Three-index conditions on a few orbitals: thiourea (CH₄N₂S), (8e, 8o)

The model geometry is C2, with these bond lengths in Å: each C–N 1.36; C–S 1.66; N1–H1, N2–H3 1.01; N1–H2, N2–H4 1.01. Angles: N2–C–N1 115°, H1–N1–C 116°, H2–N1–C 122°. Dihedrals: N2–C–N1–H1 174°, H2–N1–C–N2 19°, S–C–N1–H1 −6°. H is the Coulomb Hamiltonian of 8 electrons in the 8 natural orbitals of a ¹A CASSCF/cc-pVDZ solution, with 16 inner orbitals (9 a, 7 b) kept full. This finite model is defined by its integrals in double precision, and its lower bounds say nothing about the continuum.

Orbitals (C2 labels; main atomic weights):
1 (a): σ(C–N); N 2p 49%, C 2s 28%
2 (b): σ(C–N); N 2p 47%, C 2p 40%
3 (a): σ(C–S); S 3p 48%, C 2p 32%
4 (b): π(C–S); S 3p 51%, C 2p 36%
5 (b): π*(C–N, C–S); C 2p 56%, S 3p 19%
6 (a): σ*(C–S); S 3p 46%, C 2s 21%
7 (a): σ*(C–N); N 2p 28%, C 2s 27%, C 2p 23%
8 (b): σ*(C–N); C 2p 49%, N 2p 25%

The determinant Φ with occupations |22220000⟩ lies at −546.6515 hartree. E is H's lowest singlet eigenvalue, in millihartree (mEh) from there, and −E will be called the correlation energy. On which orbitals must T1 and T2′ be imposed to mend the DQG lower bound?

Energy bounds are rounded outwards (lower ones down, upper ones up). The gaps and percentages that follow come from the printed numbers.

⟨H⟩ is linear in the one- and two-electron density matrices (the moments), so its minimum under conditions that every state obeys is a lower bound, here certified in interval arithmetic. The minimizing moments are called the optimum. With annihilators a, occupations n = a†a and their total N, ⟨B†B⟩ ≥ 0 for any linear combination B of monomials aa (D), a†a† (Q) or a†a (G). For aaa (T1) or a†aa (T2), the three-electron terms cancel in ⟨B†B + BB†⟩ ≥ 0. T2′ is ⟨B†B + CC†⟩ ≥ 0, where C is of type a†aa and B adds single annihilators to it. The moments are spin-invariant, and obey the sum rules ⟨X(N − 8)⟩ = ⟨XS_z⟩ = 0 for X = 1 or a†a.

Full CI (900 ¹A functions) gives a state Ψ with the leading weights |22220000⟩ 0.960, |22111100⟩ 0.0085, |22202000⟩ 0.0057, |22020200⟩ 0.0055, |11220011⟩ 0.0044, |20220002⟩ 0.0022 and occupations 1.986, 1.984, 1.974, 1.974, 0.029, 0.024, 0.016, 0.015. Ψ proves E ≤ −82.639 and is numerically exact, so a lower bound's gap to that is its own slack. DQG gives E ≥ −92.84 in 0.2 s, a gap of 10.201 mEh, or 12% of the correlation energy.

Restricted to k orbitals, T1 and T2′ are matrices with one row for each operator, or k(2k² − k + 1) spin-adapted rows. The DQG optimum, with (uncertified) occupations 1.982, 1.982, 1.971, 1.968, 0.033, 0.028, 0.018, 0.018, violates them by over 10⁻⁵ on 4 of the 28 pairs, 40 of the 56 triples and 70 of the 70 quadruples of orbitals. An eigenvalue is the least value of a condition's mean square over B with coefficients of norm 1. Each line below adds the conditions on one of the most violated sets to DQG, or on all sets of a size at once, as separate matrices.
orbitals | rows | lowest eigenvalue | E ≥ | DQG gap closed
{1,5} | 14 | −0.00072 | −92.83 | 0.1%
{4,5} | 14 | −0.00052 | −92.81 | 0.3%
{1,3,6} | 48 | −0.0022 | −92.60 | 2.4%
{1,3,7} | 48 | −0.0021 | −92.72 | 1.2%
{1,3,5} | 48 | −0.0021 | −92.80 | 0.4%
{1,3,6,7} | 116 | −0.0059 | −91.30 | 15%
{3,4,5,6} | 116 | −0.0033 | −92.38 | 4.5%
{1,3,7,8} | 116 | −0.0030 | −92.55 | 2.8%
{1,3,5,6} | 116 | −0.0029 | −92.30 | 5.3%
all pairs | 392 | – | −92.81 | 0.3%
all triples | 2688 | – | −92.20 | 6.3%
all quadruples | 8120 | – | −89.78 | 30%

Now grow the best of those quadruples, 1 [σ(C–N)], 3 [σ(C–S)], 6 [σ*(C–S)] and 7 [σ*(C–N)], by adding each time the orbital that exposes the lowest eigenvalue. The DQG optimum violates T1 on the set. Take B₁ = a₇↓a₇↑a₃↑, B₂ = a₇↓a₆↑a₁↑ and B₃ = a₇↓a₆↑a₃↑ (braces are anticommutators).
rounded mean of | Ψ | DQG
{B₁†, B₁} = n₃↑n₇↑n₇↓ + (1−n₃↑)(1−n₇↑)(1−n₇↓) = 1 − n₃↑ − n₇↑ − n₇↓ + n₃↑n₇↑ + n₃↑n₇↓ + n₇↑n₇↓ | 0.01543 | 0.01466
{B₂†, B₂} = n₁↑n₆↑n₇↓ + (1−n₁↑)(1−n₆↑)(1−n₇↓) | 0.00376 | 0.00200
{B₃†, B₃} = n₃↑n₆↑n₇↓ + (1−n₃↑)(1−n₆↑)(1−n₇↓) | 0.00175 | 0.00132
{B₁†, B₂} = [n₇↓ + (1−n₇↓)]a†₃↑a†₇↑a₆↑a₁↑ = a†₃↑a†₇↑a₆↑a₁↑ | −0.00445 | −0.00412
{B₁†, B₃} = [n₃↑n₇↓ − (1−n₃↑)(1−n₇↓)]a†₇↑a₆↑ = −(1 − n₃↑ − n₇↓)a†₇↑a₆↑ | −0.00172 | −0.00178
{B₂†, B₃} = [n₆↑n₇↓ − (1−n₆↑)(1−n₇↓)]a†₁↑a₃↑ = −(1 − n₆↑ − n₇↓)a†₁↑a₃↑ | −0.00005 | −0.00104
For B = B₁ + 2B₂ + 2B₃, the last column gives ⟨B†B + BB†⟩ = 0.01466 + 4×0.00200 + 4×0.00132 − 4×0.00412 − 4×0.00178 − 8×0.00104 = −0.00398, against 0.01239 in Ψ.
The DQG optimum violates T2′ on the set. Take B₁ = a†₁↓a₆↑a₃↑ and B₂ = a†₃↓a₆↑a₃↑.
rounded mean of | Ψ | DQG
{B₁†, B₁} = (1−n₁↓)n₃↑n₆↑ + n₁↓(1−n₃↑)(1−n₆↑) = n₁↓ − n₁↓n₃↑ − n₁↓n₆↑ + n₃↑n₆↑ | 0.0017 | 0.0004
{B₂†, B₂} = n₃↑(1−n₃↓)n₆↑ + (1−n₃↑)n₃↓(1−n₆↑) | 0.0011 | 0.0000
{B₁†, B₂} = −[n₃↑n₆↑ − (1−n₃↑)(1−n₆↑)]a†₃↓a₁↓ = (1 − n₃↑ − n₆↑)a†₃↓a₁↓ | 0.0002 | 0.0008
In the last column B₂ has a mean square of about zero, which by Cauchy–Schwarz leaves no room for such a cross term. For B = B₁ − B₂, ⟨B†B + BB†⟩ = 0.0004 + 0.0000 − 2×0.0008 = −0.0012, against 0.0024 in Ψ. With 116 rows on {1,3,6,7} (0.3 s), E ≥ −91.30: 15% of the DQG gap is closed.

Adding orbital 2, 4, 5 or 8 would expose an eigenvalue of −0.0014, −0.0014, −0.0016 or −0.0016, so 5 [π*(C–N, C–S)] is next. The previous optimum violates T1 on the enlarged set. Take B₁ = a₆↑a₅↓a₅↑, B₂ = a₆↑a₃↓a₃↑ and B₃ = a₆↑a₃↑a₁↓.
rounded mean of | Ψ | optimum
{B₁†, B₁} = n₅↑n₅↓n₆↑ + (1−n₅↑)(1−n₅↓)(1−n₆↑) = 1 − n₅↑ − n₅↓ − n₆↑ + n₅↑n₅↓ + n₅↑n₆↑ + n₅↓n₆↑ | 0.97204 | 0.97326
{B₂†, B₂} = n₃↑n₃↓n₆↑ + (1−n₃↑)(1−n₃↓)(1−n₆↑) | 0.00163 | 0.00116
{B₃†, B₃} = n₁↓n₃↑n₆↑ + (1−n₁↓)(1−n₃↑)(1−n₆↑) | 0.00104 | 0.00083
{B₁†, B₂} = [n₆↑ + (1−n₆↑)]a†₅↑a†₅↓a₃↓a₃↑ = a†₅↑a†₅↓a₃↓a₃↑ | −0.02952 | −0.02893
{B₁†, B₃} = [n₆↑ + (1−n₆↑)]a†₅↑a†₅↓a₃↑a₁↓ = a†₅↑a†₅↓a₃↑a₁↓ | −0.01285 | −0.02795
{B₂†, B₃} = −[n₃↑n₆↑ − (1−n₃↑)(1−n₆↑)]a†₃↓a₁↓ = (1 − n₃↑ − n₆↑)a†₃↓a₁↓ | 0.00019 | 0.00019
For B = B₁ + 12B₂ + 15B₃, the last column gives ⟨B†B + BB†⟩ = 0.97326 + 144×0.00116 + 225×0.00083 − 24×0.02893 − 30×0.02795 + 360×0.00019 = −0.13737, against 0.41518 in Ψ.
The previous optimum violates T2′ on the enlarged set. Take B₁ = a†₆↓a₅↑a₃↑ and B₂ = a†₅↓a₆↑a₃↑.
rounded mean of | Ψ | optimum
{B₁†, B₁} = n₃↑n₅↑(1−n₆↓) + (1−n₃↑)(1−n₅↑)n₆↓ = n₆↓ + n₃↑n₅↑ − n₃↑n₆↓ − n₅↑n₆↓ | 0.0141 | 0.0153
{B₂†, B₂} = n₃↑(1−n₅↓)n₆↑ + (1−n₃↑)n₅↓(1−n₆↑) | 0.0017 | 0.0007
{B₁†, B₂} = −[n₃↑ + (1−n₃↑)]a†₅↑a†₅↓a₆↓a₆↑ = −a†₅↑a†₅↓a₆↓a₆↑ | −0.0034 | −0.0047
In the last column the cross term's size exceeds the Cauchy–Schwarz limit √(0.0153×0.0007) = 0.0033. For B = B₁ + 3B₂, ⟨B†B + BB†⟩ = 0.0153 + 9×0.0007 − 6×0.0047 = −0.0066, against 0.0090 in Ψ. With 230 rows on {1,3,5,6,7} (0.4 s), E ≥ −90.91: 19% of the DQG gap is closed.

Adding orbital 2, 4 or 8 would expose an eigenvalue of −0.0025, −0.0048 or −0.0020, so 4 [π(C–S)] is next. The previous optimum violates T1 on the enlarged set. Take B₁ = a₅↑a₄↑a₁↑ and B₂ = a₅↑a₄↑a₃↑.
rounded mean of | Ψ | optimum
{B₁†, B₁} = n₁↑n₄↑n₅↑ + (1−n₁↑)(1−n₄↑)(1−n₅↑) = 1 − n₁↑ − n₄↑ − n₅↑ + n₁↑n₄↑ + n₁↑n₅↑ + n₄↑n₅↑ | 0.00143 | 0.00129
{B₂†, B₂} = n₃↑n₄↑n₅↑ + (1−n₃↑)(1−n₄↑)(1−n₅↑) | 0.00068 | 0.00035
{B₁†, B₂} = [n₄↑n₅↑ − (1−n₄↑)(1−n₅↑)]a†₁↑a₃↑ = −(1 − n₄↑ − n₅↑)a†₁↑a₃↑ | 0.00069 | 0.00121
In the last column the cross term's size exceeds the Cauchy–Schwarz limit √(0.00129×0.00035) = 0.00067. For B = B₁ − B₂, ⟨B†B + BB†⟩ = 0.00129 + 0.00035 − 2×0.00121 = −0.00078, against 0.00073 in Ψ.
The previous optimum violates T2′ on the enlarged set. Take B₁ = a†₅↓a₆↑a₄↑ and B₂ = a†₅↓a₅↑a₃↑.
rounded mean of | Ψ | optimum
{B₁†, B₁} = n₄↑(1−n₅↓)n₆↑ + (1−n₄↑)n₅↓(1−n₆↑) = n₅↓ − n₄↑n₅↓ + n₄↑n₆↑ − n₅↓n₆↑ | 0.0131 | 0.0144
{B₂†, B₂} = n₃↑n₅↑(1−n₅↓) + (1−n₃↑)(1−n₅↑)n₅↓ | 0.0078 | 0.0062
{B₁†, B₂} = [(1−n₅↓) + n₅↓]a†₄↑a†₆↑a₅↑a₃↑ = a†₄↑a†₆↑a₅↑a₃↑ | −0.0093 | −0.0102
In the last column the cross term's size exceeds the Cauchy–Schwarz limit √(0.0144×0.0062) = 0.0094. For B = 2B₁ + 3B₂, ⟨B†B + BB†⟩ = 4×0.0144 + 9×0.0062 − 12×0.0102 = −0.0090, against 0.0110 in Ψ. With 402 rows on {1,3,4,5,6,7} (0.7 s), E ≥ −88.46: 43% of the DQG gap is closed.

Adding orbital 2 or 8 would expose an eigenvalue of −0.0024 or −0.0023, so 2 [σ(C–N)] is next. With 644 rows on {1,2,3,4,5,6,7} (1.6 s), E ≥ −87.16: 56% of the DQG gap is closed.

Orbital 8 [σ*(C–N)] comes last. With 968 rows on {1,2,3,4,5,6,7,8} (4.4 s), E ≥ −82.906: 97% of the DQG gap is closed, and 0.267 mEh (0.32% of the correlation energy) is left.

Leaving one orbital out loses part of the full gain, from DQG to T1 and T2′ on all orbitals:
orbital | occupation in Ψ | E ≥ | share of the full gain lost
1 [σ(C–N)] | 1.986 | −88.92 | 61%
2 [σ(C–N)] | 1.984 | −86.98 | 41%
3 [σ(C–S)] | 1.974 | −87.63 | 48%
4 [π(C–S)] | 1.974 | −86.32 | 34%
5 [π*(C–N, C–S)] | 0.029 | −86.43 | 35%
6 [σ*(C–S)] | 0.024 | −87.12 | 42%
7 [σ*(C–N)] | 0.016 | −87.85 | 50%
8 [σ*(C–N)] | 0.015 | −87.16 | 43%

So 7 of the 8 orbitals, with 67% of the rows, bring 57% of what all 8 gain.